Spectral gap of wires joined as a Möbius ladder

The wires are AB, AE, AH, BC, BF, CD, GH of length 1; CG, DE, DH, EF, FG of length 2. The Hamiltonian is −d²/dx², with ψ continuous and outgoing slopes that add up to zero at each vertex, so λ₁ = 0. Bound the gap λ₂. Then enclose the next levels.

Bounds are rounded outwards (lower ones down, upper ones up). Percentages and ratios come from the printed bounds.

No single cut disconnects the graph, so rearrangement compares it with a ring of the same length 17: λ₂ ≥ 4π²/289 ≥ 0.136.

From above, take ψ linear on each wire, with A = 4, B = 4, C = −7, D = −8, E = 11, F = 11, G = −8, H = −7.

wire | ℓ | ∫ψ′² | ∫ψ | ∫ψ²
AB | 1 | 0 | 4 | 16
AE | 1 | 49 | 15/2 | 181/3
AH | 1 | 121 | −3/2 | 37/3
BC | 1 | 121 | −3/2 | 37/3
BF | 1 | 49 | 15/2 | 181/3
CD | 1 | 1 | −15/2 | 169/3
CG | 2 | 1/2 | −15 | 338/3
DE | 2 | 361/2 | 3 | 194/3
DH | 2 | 1/2 | −15 | 338/3
EF | 2 | 0 | 22 | 242
FG | 2 | 361/2 | 3 | 194/3
GH | 1 | 1 | −15/2 | 169/3
all | 17 | 704 | −1 | 2612/3

With its mean removed, λ₂ ≤ 704/(2612/3 − (−1)²/17) = 35904/44401 ≤ 0.8087.

On all such functions, ∫ψ′² − 0.78∫ψ² has the diagonal (2.22, 2.22, 1.46, 0.7, 0.7, 0.7, 0.7, 1.46) and the off-diagonals −1.13 for ℓ = 1 and −0.76 for ℓ = 2. Of its pivots 2.22, 1.64, 0.684, −1.17, 1.41, 0.450, 0.283, 0.375, one is negative, so these functions' gap exceeds 0.78. The rest of a general ψ vanishes at the vertices, adds its energy without a cross term, and costs at least π²/4. By Cauchy–Schwarz, 1/λ₂ ≤ 1/0.78 + 4/π², so λ₂ ≥ 0.5926. Dividing the wires into equal elements, the same two arguments give:

length | nodes | lower | upper | width/upper | time
1 | 13 | 0.667 | 0.716 | 6.8% | 2 ms
1/2 | 30 | 0.674 | 0.687 | 1.9% | 3 ms
1/4 | 64 | 0.6761 | 0.6791 | 0.44% | 6 ms
1/8 | 132 | 0.67655 | 0.67729 | 0.11% | 20 ms

On a wire of length ℓ, a solution of energy k² is fixed by its end values, which allows an exact count. The number of levels below k² is Σ⌊kℓ/π⌋ plus the number of negative Gaussian pivots of the vertex matrix with diagonal Σ cot kℓ and off-diagonals −1/sin kℓ.

Here every kℓ is below π, so only the pivots count.

k | pivots, A to H | count
0.82261 | 2.78, 2.12, 0.902, −1.28, 1.83, 0.409, 0.049, 2.3×10⁻⁵ | 1
0.82262 | 2.78, 2.12, 0.902, −1.28, 1.82, 0.409, 0.049, −0.00046 | 2

The count alone gives 0.676687 ≤ λ₂ ≤ 0.676704, and its lower bound is 5.0 times the first one.

The same count encloses the next levels, here beside Friedlander's lower bound (nπ/34)² and the levels ((n − 1)π/17)² of an interval, which are no bound in general.

n | Friedlander | interval | lower | upper
3 | 0.0768 | 0.137 | 0.6810 | 0.6811
4 | 0.136 | 0.307 | 1.107 | 1.109
5 | 0.213 | 0.546 | 1.350 | 1.351
6 | 0.307 | 0.854 | 1.558 | 1.559
7 | 0.418 | 1.23 | 2.288 | 2.290
8 | 0.546 | 1.67 | 3.744 | 3.745
9 | 0.691 | 2.19 | 4.200 | 4.201
10 | 0.853 | 2.77 | 4.431 | 4.432
11 | 1.03 | 3.42 | 4.515 | 4.517
12 | 1.22 | 4.13 | 6.369 | 6.371